The bottom of a frustrated band on an infinite decorated chain of four sites per cell

The operator cᵢ† puts a particle on site i. H is the sum of h over all shifts of the site numbers by multiples of 4. Enclose the lowest one-particle energy E₀ for
  (a) h = (−c₁†c₂ − c₂†c₃ − c₂†c₄ + 2c₂†c₅ − c₂†c₇ + 2c₃†c₆ + h.c.) + 2c₄†c₄
  (b) h = (2c₁†c₂ + 2c₂†c₃ − c₂†c₄ − c₂†c₅ + c₂†c₇ − c₃†c₆ + h.c.) + 2c₂†c₂ − c₃†c₃ − c₄†c₄
  (c) h = (c₁†c₂ + c₂†c₃ + c₂†c₄ − c₂†c₅ + c₂†c₇ + 2c₃†c₆ + h.c.) − c₁†c₁ + c₃†c₃
  (d) h = (−2c₁†c₂ − 2c₂†c₃ − 2c₂†c₄ − 2c₂†c₅ + c₂†c₇ + c₃†c₆ + h.c.) + 2c₁†c₁ + 2c₃†c₃ + c₄†c₄

Bounds, including intermediate ones, are rounded outwards (lower ones down, upper ones up). Percentages come from the rounded numbers as printed.

(a) For amplitudes that gain a phase z = exp(ik) per cell, H becomes
  [0, −1 + 2z⁻¹, 0, 0]
  [−1 + 2z, 0, −1 − z + 2z⁻¹, −1]
  [0, −1 − z⁻¹ + 2z, 0, 0]
  [0, −1, 0, 2]
Making every hopping negative can only lower E₀, as replacing ψ by |ψ| shows. The least ratio Hψ/ψ of any positive ψ is then a lower bound (Barta). With all hoppings negative and z = 1, (3, 5, 4, 1) goes to (−15, −26, −20, −3), so E₀ ≥ −26/5 = −5.2.

With the true signs, and x = cos k in [−1, 1], the leading minors of H + 4.1 are
  4.1
  4x + 11.81 ≥ 7.81, least at x = −1
  32.8x² + 24.6x + 7.421 ≥ 2.8085, least at x = −0.375
  200.08x² + 150.06x + 28.4581 ≥ 0.3218, least at x = −0.375
The last is never negative and the others are positive, so by Sylvester's criterion E₀ ≥ −4.1. But det(H + 4) = 192x² + 144x + 8 is −18.88 at x = −0.4, so a level lies below −4.

Hence −4.1 ≤ E₀ ≤ −4, a gap of 2.2% of the upper bound's depth below the spectrum's mean (at 1/2). Numerically (uncertified) E₀ ≈ −4.0984, so the upper bound has 98% of the slack.

(b) Now H(z) is
  [0, 2 − z⁻¹, 0, 0]
  [2 − z, 2, 2 + z − z⁻¹, −1]
  [0, 2 + z⁻¹ − z, −1, 0]
  [0, −1, 0, −1]
With all hoppings negative and z = 1, (5, 8, 9, 3) goes to (−24, −38, −41, −11), so E₀ ≥ −24/5 = −4.8.

With the true signs, the leading minors of H + 3.5 are
  3.5
  4x + 14.25 ≥ 10.25, least at x = −1
  14x² + 10x + 7.625 ≥ 5.8392, least at x ≈ −0.357
  35x² + 25x + 10.3125 ≥ 5.8482, least at x ≈ −0.357
So E₀ ≥ −3.5. But det(H + 3.4) = 32.64x² + 23.04x + 3.5136 is −0.48 at x = −0.4, so a level lies below −3.4.

Hence −3.5 ≤ E₀ ≤ −3.4, a gap of 2.9% of the upper bound's depth below the spectrum's mean (at 0). Numerically E₀ ≈ −3.4093, so the lower bound has 91% of the slack.

(c) Now H(z) is
  [−1, 1 − z⁻¹, 0, 0]
  [1 − z, 0, 1 + z + 2z⁻¹, 1]
  [0, 1 + z⁻¹ + 2z, 1, 0]
  [0, 1, 0, 0]
With all hoppings negative and z = 1, (5, 8, 6, 2) goes to (−21, −36, −26, −8), so E₀ ≥ −9/2 = −4.5.

With the true signs, the leading minors of H + 3.7 are
  2.7
  2x + 7.99 ≥ 5.99, least at x = −1
  −21.6x² − 6.8x + 32.153 ≥ 3.753, least at x = 1
  −79.92x² − 25.16x + 106.2761 ≥ 1.1961, least at x = 1
So E₀ ≥ −3.7. But det(H + 3.6) = −74.88x² − 23.04x + 91.2016 is −6.7184 at x = 1, so a level lies below −3.6.

Hence −3.7 ≤ E₀ ≤ −3.6, a gap of 2.8% of the upper bound's depth below the spectrum's mean (at 0). Numerically E₀ ≈ −3.6858, so the upper bound has 86% of the slack.

(d) Now H(z) is
  [2, −2 − 2z⁻¹, 0, 0]
  [−2 − 2z, 0, −2 + z + z⁻¹, −2]
  [0, −2 + z⁻¹ + z, 2, 0]
  [0, −2, 0, 1]
With all hoppings negative and z = 1, (5, 9, 5, 3) goes to (−26, −46, −26, −15), so E₀ ≥ −26/5 = −5.2.

With the true signs, the leading minors of H + 3.7 are
  5.7
  −8x + 13.09 ≥ 5.09, least at x = 1
  −22.8x² + 51.813 ≥ 29.013, least at x = −1
  −107.16x² + 113.5611 ≥ 6.4011, least at x = −1
So E₀ ≥ −3.7. But det(H + 3.6) = −103.04x² + 84.7616 is −18.2784 at x = −1, so a level lies below −3.6.

Hence −3.7 ≤ E₀ ≤ −3.6, a gap of 2.1% of the upper bound's depth below the spectrum's mean (at 5/4). Numerically E₀ ≈ −3.6750, so the upper bound has 75% of the slack.